Temple and Schur bounds for Cu₃Cr as a cubane

Sites 1, 2, 4 are Cu²⁺ (s = 1/2); site 3 is Cr³⁺ (s = 3/2). H = Σ J Sᵢ·Sⱼ over 6 bonds (model values, cm⁻¹):
J = 30 on 1–4
J = −11 on 2–4
J = 10 on 1–3, 3–4
J = −10 on 1–2, 2–3
Bound E(S), the lowest energy of total spin S, and find the ground state's spin.

Bounds are rounded outwards (lower ones down, upper ones up), and the squared elements w and the terms of Schur's sum are rounded up. Errors and differences come from the printed numbers.

With S(…) summing spins, H is H₀ = 30 S₁·S₄ + 10 S(1,4)·S₃ − 10 S(1,3,4)·S₂ plus V = −S₂·S₄. If S(1,4) and S(1,3,4) have spins a and b, H₀ has Kambe's levels ε = 10 a(a+1) + 10 b(b+1) − 5 S(S+1) − 37.5. Also −S₂·S₄ ≥ −(1/2)×(1/2) = −0.25.

By Weyl, a sector's nth level is at least its nth ε − 0.25; ρ is this bound for n = 2. Its first Kambe state has ⟨H⟩ = η ≥ E, where each bond of V adds J × projection factors × the dot product of the groups it joins. V's squared elements w to other states follow from 6j symbols, and only nonzero ones are listed. Temple gives E ≥ η − Σw/(ρ − η) if η < ρ. The Schur complement gives E ≥ L if L < ρ and Σ w/(ε − 0.25 − L) ≤ η − L.

S = 2, 3 multiplets: (a, b) = (0, 3/2) at ε = −30, (1, 3/2) at −10, (1, 5/2) at 40.
  η = −30 + 0 = −30, and ρ = −10.25.
  To (1, 3/2) at −10: w = 3/80 = 0.0375
  To (1, 5/2) at 40: w = 3/20 = 0.15
  Temple: E ≥ −30 − 0.1875/19.75 ≥ −30.00950.
  Schur: L = −30.004049 works, as 0.0375/19.754049 + 0.15/69.754049 ≤ 0.0018984 + 0.0021505 = 0.0040489 ≤ 0.004049.

S = 1, 3 multiplets: (a, b) = (1, 1/2) at ε = −20, (0, 3/2) at −10, (1, 3/2) at 10.
  η = −20 − 1×(−1/3)×(1/4) = −239/12, between −19.916667 and −19.916666, and ρ = −10.25.
  To (0, 3/2) at −10: w < 0.08334
  To (1, 3/2) at 10: w < 0.1389
  Temple: E ≥ −19.916667 − 0.22224/9.666666 ≥ −19.93966.
  Schur: L = −19.92996 works, as 0.08334/9.67996 + 0.1389/29.67996 ≤ 0.00861 + 0.00468 = 0.01329 ≤ 0.013293.

Diagonalization certifies −30.003985 ≤ E(2) ≤ −30.003984. Errors from that upper end, relative to η − E ≈ −30 + 30.003984 = 0.003984, with Schur and Ritz keeping the lowest Kambe states exactly:
  Weyl: ≥ −30.25 (6175%)
  Temple: ≥ −30.00950 (138%)
  1 state: ≥ −30.004049 (1.6%), ≤ −30 (100%)
  2 states: ≥ −30.004003 (0.48%), ≤ −30.00188 (53%)
With the true second level, about −10.100, in place of ρ, Temple's formula would give −30 − 0.1875/19.9 ≈ −30.00942, an error of 136%.

For other spins Weyl gives E(0) ≥ −10.25 from (1, 1/2), E(3) ≥ 9.75 from (1, 5/2). So S = 2 is lowest, by between −19.92996 + 30.003984 = 10.074024 and −19.916666 + 30.003985 = 10.087319 cm⁻¹.